¹⁹F in the p1/2–s1/2–d5/2 shell model with a contact force

¹⁹F is modelled as three protons and four neutrons outside an inert ¹²C core, in the finite basis of the orbits 0p1/2, 1s1/2 and 0d5/2 at ε = 0, 3.1 and 3.9 MeV. They interact only through the contact force −C b³ δ(r₁ − r₂), for oscillator orbitals of length b, with C = 60 MeV for pairs of isospin 0 and 80 MeV for isospin 1. Bound the ground-state energy E, the lowest of 3,147 levels.

Bounds are rounded outwards (lower ones down, upper ones up). Gaps come from the printed numbers, and each set of other percentages is rounded to sum to 100%, counting any unlisted rest.

Diagonal elements of the interaction V, in MeV:
p1/2–p1/2, J = 0, 1: −2.12, −1.59
p1/2–s1/2, J = 0, 1: −1.75, −1.16 (T = 0) and 0, −0.78 (T = 1)
p1/2–d5/2, J = 2, 3: −2.22, −1.27 (T = 0) and 0, −1.27 (T = 1)
s1/2–s1/2, J = 0, 1: −3.25, −2.44
s1/2–d5/2, J = 2, 3: −0.48, −1.19 (T = 0) and −0.95, 0 (T = 1)
d5/2–d5/2, J = 0…5: −4.00, −1.63, −0.91, −0.91, −0.38, −1.43
Between J = 0 pairs in p1/2, s1/2, d5/2, V ≈ [−2.12, −1.16, −2.57; −1.16, −3.25, −1.37; −2.57, −1.37, −4.00].

Average over all determinants of protons (p1/2)² (s1/2)¹, neutrons (p1/2)² (s1/2)². Pair counts times means of the unrounded V, isospin 0 then 1, are 3·(−1.58734) + 3·(−2.11645) for p1/2–p1/2, 3·(−1.30956) + 9·(−0.58202) for p1/2–s1/2 and 1.5·(−2.44054) + 1.5·(−3.25405) for s1/2–s1/2. With Σε = 9.3, this centroid gives E ≤ −19.52.

H is the sum over 21 pairs of V + (ε₁ + ε₂)/6, whose lowest eigenvalues, with their (J, T), are at least −5.878 (0⁺, 1), −2.452 (1⁺, 0), −1.573 (2⁻, 0) and −1.336 (0⁺, 1). So E ≥ 21·(−5.878) ≥ −123.44. By Sasaki's bound one pair state holds at most (7 − 1)/2 = 3 pairs, so filling the multiplets gives E ≥ 9·(−5.878) + 9·(−2.452) + 3·(−1.573) ≥ −79.69.

Minimizing ⟨H⟩ over two-body density matrices that obey necessary conditions gives a lower bound. Coupled to good angular momentum, the matrix has 30 entries, with ⟨T²⟩ ≥ 3/4. D, Q and G require ⟨O†O⟩ ≥ 0 for O = aa, a†a† and a†a, and T1 and T2 require ⟨O†O + OO†⟩ ≥ 0 for a†a†a† and a†a†a, in blocks labelled by the rank, parity and isospin of O. Where a row's optimum clearly violates a block not yet imposed, one is named.
conditions | blocks, largest size | E ≥ | gap | violated eigenvalue | time
D | 16, 3 | −123.44 | 2771% | G(1⁺, 0): −3.1 | 20 ms
DQ | 32, 3 | −122.79 | 2753% | G(1⁺, 0): −2.5 | 40 ms
DG | 36, 3 | −28.58 | 150% | T2(1/2⁻, 1/2): −0.12 | 50 ms
DQG | 52, 3 | −28.58 | 150% | T2(1/2⁻, 1/2): −0.12 | 60 ms
+T1 | 75, 8 | −28.53 | 149% | T2(5/2⁺, 1/2): −0.10 | 0.1 s
+T2 | 102, 24 | −26.50 | 93% | – | 0.3 s
From above, Hartree–Fock (0.1 s) gives −19.52 and diagonalization in the better parity sector (1,568 states, 80 ms) gives −23.14. So −26.50 ≤ E ≤ −23.14 MeV, with the lower bound from the +T2 row, whose own certificate isn't printed. Gaps to that upper bound are shares of 3.62 MeV, the trial state's gain below the centroid.

In the trial state, the DQG certificate's squares make up its gap of 5.44 MeV (G 85%, D 15%). Of its 20 G blocks, these matter most. Listed, from unrounded values, are the lowest eigenvalue at the DQ optimum, the MeV lost if the block is dropped, its squares' value in the trial state, and the main transitions in its leading square.
block | eigenvalue | loss | value | transitions
(1⁺, 0) | −2.50 | 7.8 | 1.39 | 87% d5/2→d5/2, 13% s1/2→s1/2
(3⁺, 0) | −1.67 | 1.9 | 0.23 | 84% d5/2→d5/2, 12% d5/2→s1/2
(3⁻, 0) | −1.88 | 1.7 | 0.33 | 82% d5/2→p1/2, 18% p1/2→d5/2
(2⁻, 0) | −1.88 | 1.3 | 0.13 | 92% d5/2→p1/2, 8% p1/2→d5/2
(1⁻, 0) | −2.20 | 1.2 | 0.44 | 81% s1/2→p1/2, 19% p1/2→s1/2
(2⁺, 0) | −1.67 | 0.85 | 0.46 | 73% d5/2→s1/2, 27% s1/2→d5/2
(1⁺, 1) | −0.50 | 0.73 | 1.21 | 42% d5/2→d5/2, 33% s1/2→s1/2, 25% p1/2→p1/2
(2⁻, 1) | −0.37 | 0.16 | 0.28 | 92% d5/2→p1/2, 8% p1/2→d5/2

The orbits' occupations (uncertified), and the number of pairs in the fullest J = 0 isotriplet, with I the total spin:
optimum | p1/2 | s1/2 | d5/2 | pairs | ⟨I²⟩
DQ | 2.00 | 1.56 | 3.44 | 21.00 | −163.9
DQG | 3.11 | 1.89 | 2.01 | 3.15 | 0.0
+T1 | 3.09 | 1.81 | 2.10 | 3.14 | 0.0
+T2 | 3.39 | 1.94 | 1.68 | 2.94 | 0.5
Hartree–Fock | 4.00 | 3.00 | 0 | 3.00 | 0.8
diagonalization | 3.53 | 2.51 | 0.96 | 2.80 | 0.8
The +T2 optimum is still no state, as an odd number of nucleons has ⟨I²⟩ ≥ 3/4.

Neighbouring nuclei, with the same H, have these two lower bounds and upper bound:
nucleus | DQG | +T2, proton number fixed exactly | E ≤
¹⁷F | −18.60 | −16.95 | −14.19
¹⁸F | −24.14 | −22.14 | −19.28
¹⁹F | −28.58 | −25.73 | −23.14
²⁰F | −32.69 | −28.76 | −23.86
²¹F | −36.44 | −31.68 | −29.31
For ¹⁹F itself, fixing the proton number sharpens the result to E ≥ −25.73 MeV. Removing a neutron from ¹⁹F changes E by 1.00 to 6.45 MeV. E(¹⁸F) + E(²⁰F) − 2E(¹⁹F) is between −4.62 and 8.32, which leaves its sign open.